The saturation field of a spin-½ Heisenberg strip with three sites, one triangle and one square per cell

Each cell n ∈ ℤ has spins aₙ, bₙ and cₙ of length ½ (ħ = 1), and

H = H₀ − h Sᶻ_total, with H₀ = Σₙ [aₙ·bₙ + bₙ·cₙ + aₙ·cₙ + aₙ·bₙ₊₁ + bₙ·cₙ₊₁ + cₙ·aₙ₊₂].

Bracket h_sat, the least h at which the polarized state is a ground state.

Upper bounds are rounded up.

The polarized state has ⟨H₀⟩ = 1.5 per cell. A magnon (one spin lowered by a step) of momentum k costs an eigenvalue of h + T, where the Hermitian matrix T has

T_aa = −2, T_bb = −2, T_cc = −2, T_ab = 0.5 (1 + e^(ik)), T_ac = 0.5 (1 + e^(−2ik)), T_bc = 0.5 (1 + e^(ik)).

With u = cos k, det(h + T) = h³ − 6h² − u²h − uh + 11h + 2u⁴ + 2u³ + u² + u − 6. This is h(h − 3)² at k = 0 and (h − 2)(h − 3)(h − 1) at k = π. Over all k, the largest root in h occurs at k ≈ 0.245π. Below it a magnon lowers the energy, so h_sat ≥ h₁ ≈ 3.485849.

For each spin let ν = ½ − Sᶻ and β = S⁺. Then, summing the quadratic form over sites, H = const + β†(h + T)β + V, with

V = Σₙ [ν(aₙ)ν(bₙ) + ν(bₙ)ν(cₙ) + ν(aₙ)ν(cₙ) + ν(aₙ)ν(bₙ₊₁) + ν(bₙ)ν(cₙ₊₁) + ν(cₙ)ν(aₙ₊₂)].

Every part is nonnegative at h₁, so h_sat = h₁ exactly.

For comparison, H is the sum of the translates of

K = (1/2) (a₁·b₁ + a₂·b₂ + b₁·c₁ + b₂·c₂ + a₁·c₁ + a₂·c₂) + a₁·b₂ + b₁·c₂ + c₁·a₃ − h[(1/3) (aᶻ₁ + aᶻ₂ + aᶻ₃) + (1/2) (bᶻ₁ + bᶻ₂ + cᶻ₁ + cᶻ₂)],

whose polarized state lies below all its states with 1, 2, 3 and 4 magnons beyond h ≈ 4.1783, 3.424, 3.052 and 2.451 respectively (no larger number needs more than the highest of these), so h_sat ≤ 4.179. Adding to K the best terms that cancel between translates gives 3.48585.

With coupling g on cₙ·aₙ₊₂, the cluster a₁…c₃ confirms each h₁ as h_sat to 0.00001:

g | h₁ | reached at
−1 | 3 | k = 0
0.25 | 3.0898 | k ≈ 0.242π
0.5 | (5 + √2)/2 ≈ 3.2071 | k ≈ 0.250π
1.5 | 3.8187 | k ≈ 0.232π
2 | 4.1982 | k ≈ 0.214π
3 | 5.0597 | k ≈ 0.169π